Lower bounds from smaller clusters, for charges (−1, −1, −1, +4) of masses (10, 10, 10, 1) in a plane

Four point charges move in a continuous plane, with H = Σ pᵢ²/2mᵢ + Σᵢ<ⱼ qᵢqⱼ/rᵢⱼ and ħ = 1. Particles 1 to 4 have charges −1, −1, −1, +4 and masses 10, 10, 10, 1. E is the bottom of the spectrum, at zero total momentum. No exclusion principle is imposed, as if identical particles were bosons or all had different internal states. Labels such as 14 name groups of particles. Bound E by splitting H.

Bounds are rounded outwards (lower ones down, upper ones up). Gaps, and percentages of them, come from the printed numbers.

If H is split into pieces, E is at least the sum of their ground energies. An attraction −g/r with kinetic energy νk²/2, where the momentum k is conjugate to the separation, has the ground energy −2g²/ν. An isolated pair has ν = 1/mᵢ + 1/mⱼ:
attracting pairs | g | ν | energy alone
14, 24, 34 | 4 | 1.1 | −29.09

Drop the repulsions (12, 13, 23) and divide each particle's kinetic energy equally among its attractions. Rounded down, the pairs get ν₁₄ = ν₂₄ = ν₃₄ = 13/30, so E ≥ −2[3 × 16/(13/30)] ≥ −221.54. Tuning the shares was found to gain under 1%.

At zero total momentum p₁ can be eliminated, and any combination Σcₙpₙ with cⱼ − cᵢ = 1 (and c₁ = 0) is conjugate to the separation of i and j. A semidefinite program picks
k₁₄ = 0.396p₂ + 0.396p₃ + p₄, ν₁₄ = 0.635
k₂₄ = −0.396p₂ + 0.604p₄, ν₂₄ = 0.635
k₃₄ = −0.396p₃ + 0.604p₄, ν₃₄ = 0.635
To three decimals, Σνk² is 0.199p₂² + 0.199p₃² + 1.098p₄² + 0.199p₂·p₃ + 0.199p₂·p₄ + 0.199p₃·p₄, and twice the kinetic energy is 0.2p₂² + 0.2p₃² + 1.1p₄² + 0.2p₂·p₃ + 0.2p₂·p₄ + 0.2p₃·p₄. Unrounded, the latter minus the former is positive semidefinite. So E ≥ −2[3 × 16/0.635] ≥ −151.19.

A triple can also keep part of a repulsion. Each takes a positive part of the kinetic form, which fixes its three ν (rounded here, with their shares of the isolated values; the rest of each is spent in triples that lack that pair). Its energy is at least inf (hφ)/φ for its Hamiltonian h and any φ > 0 (Barta). Here log φ is a polynomial of 255 terms in compactified distances, and Bernstein expansions verify the infimum. With optimized shares:
124 (and likewise 134, 234): potential −2/r₁₄ − 2/r₂₄ + 1/r₁₂, with ν₁₄ = 0.4554 (41%), ν₂₄ = 0.4554 (41%), ν₁₂ = 0.0641 (32%). Its pair 14 alone would have −17.57, and the triple is above −30.447.
So E ≥ −3 × 30.447 ≥ −91.35.

From above, 200 correlated Gaussians give E ≤ −84.30, in ball arithmetic. Relative to that energy:
pieces | E ≥ | gap | seconds
pairs, equal shares | −221.54 | 163% | –
pairs, mixed momenta | −151.19 | 79% | 0.03
triples | −91.35 | 8.4% | 64
Thus −91.35 ≤ E ≤ −84.30, from the row for triples. Triples close 89% of the gap that pairs leave.

The rest is uncertified. The triples' own trial energies add up to −90.37, so up to about 14% of their gap comes from bounding them, and the rest from the splitting. With the repulsions dropped, the best triples would give about −142. In the Gaussian state the repulsion is 39.0 (12, 13, 23), or 58% of the pairs' gap of 66.89.

The relaxations' optimal ⟨1/r⟩, beside the Gaussian state's:
pairs | coupling | pairs' optimum | triples' optimum | Gaussians
12, 13, 23 | +1 | dropped | 11 | 13.0
14, 24, 34 | −4 | 25.2 | 18 | 17.3